SU(4) electrons at fillings 1/3, 3/5 and 7/3 of the n = 1 Landau level, with Rytova–Keldysh screening

Electrons with four degenerate flavours on the infinite plane are confined to the n = 1 Landau level, with ν particles per flux quantum. Lengths are in magnetic lengths ℓ, and energies in e²/ℓ. The sheet is polarizable, with screening length 0.5. The pair potential is v(r) = ∫₀^∞ exp(−z) dz/√(r² + 0.25z²), with transform v̂(k) = 2π/(k(1 + 0.5k)). The level's form factor is F = 1 − (1/2)x, with x = k². We bound ε, the least interaction energy per particle less the uniform mean field, over all flavour states, in this projected model.

Bounds are rounded outwards: lower ones and their terms down, and upper ones (the trial states' energies) up. Gaps and percentages come from the printed numbers.

The guiding centres Rⱼ have a structure factor s = ⟨|Σⱼ exp(ik·Rⱼ)|²⟩/N ≥ 0, averaged over angles and without the mean density's peak. Write x = k² and [f] = ∫s f exp(−x/2) dx. A particle has on average aₘ = 2ν − 2(−1)ᵐ + [Lₘ] ≥ 0 partners of relative angular momentum m, with Laguerre's Lₘ(x). Swapping a pair's flavours gives −(−1)ᵐ, so the SU(4) generators' structure factor, also nonnegative, has moments [Lₘ]′ = 15/2 − (5/4)aₘ for even m and −15/2 + (3/4)aₘ for odd m. Pairs of holes can't be negative in number either, so aₘ ≥ 20 − 40/ν for odd m and 12 − 24/ν for even m. With U = (1 − (1/2)x)² v̂/(4π), ε = ε₀ + [U]/2, where ε₀ = −½∫U exp(−x/2) dx = −0.34021, rounded down. Since s ≥ 0, any W ≤ U has [W] ≤ [U], and any Y ≥ 0 has [Y] ≥ 0. A certificate is a W whose moment the constraints bound from below. Interval arithmetic proves each inequality for all x > 0.

ν = 1/3.
W = 0.0441L₀ + 0.0421L₂ + 0.0084L₃ = 0.0946 − 0.1094x + 0.0673x²/2 − 0.0084x³/6 ≤ U

x | 0.5 | 1 | 2.2 | 4 | 8.7 | 15
U | 0.2939 | 0.0833 | 0.0019 | 0.1250 | 0.7687 | 1.857
W | 0.0481 | 0.0175 | 0.0019 | 0.1058 | 0.7679 | 1.300

So [W] = 0.1556 − 0.1892ν + 0.0441a₀ + 0.0421a₂ + 0.0084a₃, and ε ≥ −0.34021 + 0.04626 = −0.29395.

ν = 3/5.
W = 0.039775L₀ + 0.0384L₂ + 0.0057L₃ = 0.083875 − 0.0939x + 0.0555x²/2 − 0.0057x³/6 ≤ U
Y = 0.0001L₀ ≥ 0

x | 0.5 | 1 | 2.1 | 4 | 7 | 11.3 | 15
U | 0.2939 | 0.0833 | 0.0005 | 0.1250 | 0.5085 | 1.200 | 1.857
W | 0.0437 | 0.0168 | 0.0003 | 0.0915 | 0.4605 | 1.195 | 1.713
Y | 0.0001 | 0.0001 | 0.0001 | 0.0001 | 0.0001 | 0.0001 | 0.0001

So [W] − [Y]′ = 0.1442 − 0.16775ν + 0.0399a₀ + 0.0384a₂ + 0.0057a₃, and ε ≥ −0.34021 + 0.02177 = −0.31844.

ν = 7/3. No short certificate was found that gains much.

Upper bounds come from Hartree–Fock states with full flavours and one partly filled. Uniform occupation f of a flavour gives its particles fε₀.

State | ν = 1/3 | ν = 3/5 | ν = 7/3
uniform occupation | −0.1134 | −0.2041 | −0.3078
stripes | −0.2500 (period 5.1) | −0.2876 (period 5.1) | −0.3273 (period 5.1)
triangular Wigner crystal | −0.2619 | −0.2904 (of holes) | −0.3290
triangular crystal of 2-particle bubbles | −0.2584 | −0.2932 (of holes) | −0.3285
triangular crystal of 3-particle bubbles | −0.2322 | −0.2836 (of holes) | −0.3247

Optimized lower bounds follow, first from the pair constraints up to a given m, and last with one group of them left out.

Constraints | ν = 1/3 | ν = 3/5 | ν = 7/3 | Time
s ≥ 0 alone | −0.3403 | −0.3403 | −0.3403 | –
m ≤ 1 | −0.3403 | −0.3403 | −0.3403 | 0.1 s
m ≤ 3 | −0.2939 | −0.3179 | −0.3403 | 0.2 s
m ≤ 5 | −0.2933 | −0.3179 | −0.3403 | 0.2 s
m ≤ 7 | −0.2931 | −0.3179 | −0.3403 | 0.3 s
m ≤ 11 | −0.2928 | −0.3179 | −0.3403 | 0.4 s
m ≤ 15 | −0.2928 | −0.3178 | −0.3403 | 0.6 s
m ≤ 19 | −0.2928 | −0.3178 | −0.3403 | 0.6 s
m ≤ 19 without aₘ ≥ 0 | −0.3403 | −0.3403 | −0.3403 | –
m ≤ 19 without the flavour channel | −0.2928 | −0.3178 | −0.3403 | –
m ≤ 19 without hole pairs | – | – | −0.3403 | –

With gaps relative to the best trial energy:
At ν = 1/3, −0.2928 ≤ ε ≤ −0.2619 (12%); at maximal polarization, the pair constraints of the one partly filled flavour give ε ≥ −0.2925.
At ν = 3/5, −0.3178 ≤ ε ≤ −0.2932 (8.4%); at maximal polarization, the pair constraints of the one partly filled flavour give ε ≥ −0.3130.
At ν = 7/3, −0.3403 ≤ ε ≤ −0.3290 (3.4%); at maximal polarization, the pair constraints of the one partly filled flavour give ε ≥ −0.3334.

The first amplitudes at the relaxations' optima are uncertified, and 0 means under 0.0005. They're left out for ν = 7/3.

m | 0 | 1 | 2 | 3 | 4 | 5 | 6 | 7
pseudopotential Vₘ | 0.516 | 0.390 | 0.378 | 0.299 | 0.256 | 0.228 | 0.207 | 0.191
ν = 1/3: aₘ with pair constraints | 0 | 0.15 | 0 | 0 | 0 | 3.95 | 2.32 | 0
in the best trial state | 0 | 0.28 | 0 | 1.40 | 0 | 2.08 | 0 | 1.52
ν = 3/5: aₘ with pair constraints | 0 | 1.99 | 0 | 0 | 1.82 | 4.30 | 0 | 0
in the best trial state | 0 | 2.09 | 0 | 1.91 | 0 | 2.45 | 0 | 2.71